Uncertainty principles compared for a three-term power-law potential in three dimensions

A particle in three dimensions has H = −∇² + V with V = 4r² + 4r + 2/r² (ħ²/2m = 1). E₀ is its lowest energy. Find which inequalities for the kinetic energy T bound E₀, and how well.

Bounds are rounded outwards (lower ones down, upper ones up). Gaps and percentages come from the rounded numbers as printed.

The ground state has no node, so work among radial states. Here ∇²ψ = ψ″ + 2ψ′/r, with weight r².

The radial field r^q has divergence (q + 2)r^(q − 1), so Cauchy–Schwarz gives 4T⟨r^(2q)⟩ ≥ (q + 2)²⟨r^(q − 1)⟩². The power means ⟨r^k⟩^(1/k) grow with k.

Hardy, q = −1. T ≥ (1/4)⟨1/r²⟩, so H ≥ U = 4r² + 4r + 9/(4r²), and
  r²(U − 46/5) = 4r⁴ + 4r³ − 46r²/5 + 9/4 = (r − 3/4)²(4r² + 10r + 11/4) + (4/5)(r − 15/16)² ≥ 0
gives E₀ ≥ 46/5 = 9.2.

Coulomb, q = 0. With s = 1/⟨1/r⟩, T ≥ 1/s², while ⟨r²⟩ ≥ s², ⟨r⟩ ≥ s and ⟨1/r²⟩ ≥ 1/s². So ⟨H⟩ ≥ F = 4s² + 4s + 3/s², and
  s²(F − 52/5) = 4s⁴ + 4s³ − 52s²/5 + 3 = (s − 5/6)²(4s² + 32s/3 + 172/45) + (7/9)(s − 2/3)² ≥ 0
gives E₀ ≥ 52/5 = 10.4.

Intermediate, q = 1/2. With s = ⟨r⟩, ⟨1/√r⟩² ≥ 1/s and T ≥ 25/(16s²), while ⟨r²⟩ ≥ s², ⟨r⟩ = s and ⟨1/r²⟩ ≥ 1/s². So ⟨H⟩ ≥ F = 4s² + 4s + 57/(16s²), and
  s²(F − 56/5) = 4s⁴ + 4s³ − 56s²/5 + 57/16 = s(s − 7/8)²(4s + 11) + (399/80)(s − 385/456)² + 421/58368 ≥ 0
gives E₀ ≥ 56/5 = 11.2.

Heisenberg, q = 1. With s = √⟨r²⟩, T ≥ 9/(4s²). But ⟨r⟩ ≤ s points the wrong way for 4r, so the minimum of 4s² + 4s + 17/(4s²), about 12.08, is not shown to be a bound.

Upper bound. The mean energy of any trial state is at least E₀. The state ψ = r e^(−a²r²/2) has ⟨rⁿ⁺²⟩/⟨rⁿ⟩ = (n + 5)/(2a²) and ⟨r⟩ = 8/(3√π·a), and kinetic energy 7a²/6. So ⟨H⟩ = 7a²/6 + 10/a² + 32/(3√π·a) + 4a²/3, which has a minimum near a = 1.56, and a = 8/5 gives E₀ ≤ 224/75 + 125/32 + 20/(3√π) + 256/75 < 14.068.

So 11.200 ≤ E₀ ≤ 14.068, a gap of 55% of the zero-point energy (5.24). Numerically (uncertified) E₀ ≈ 14.0475. On the same scale the lower bounds 9.200, 10.400 and 11.200 miss it by 93%, 70% and 54%, and the upper by 0.39%.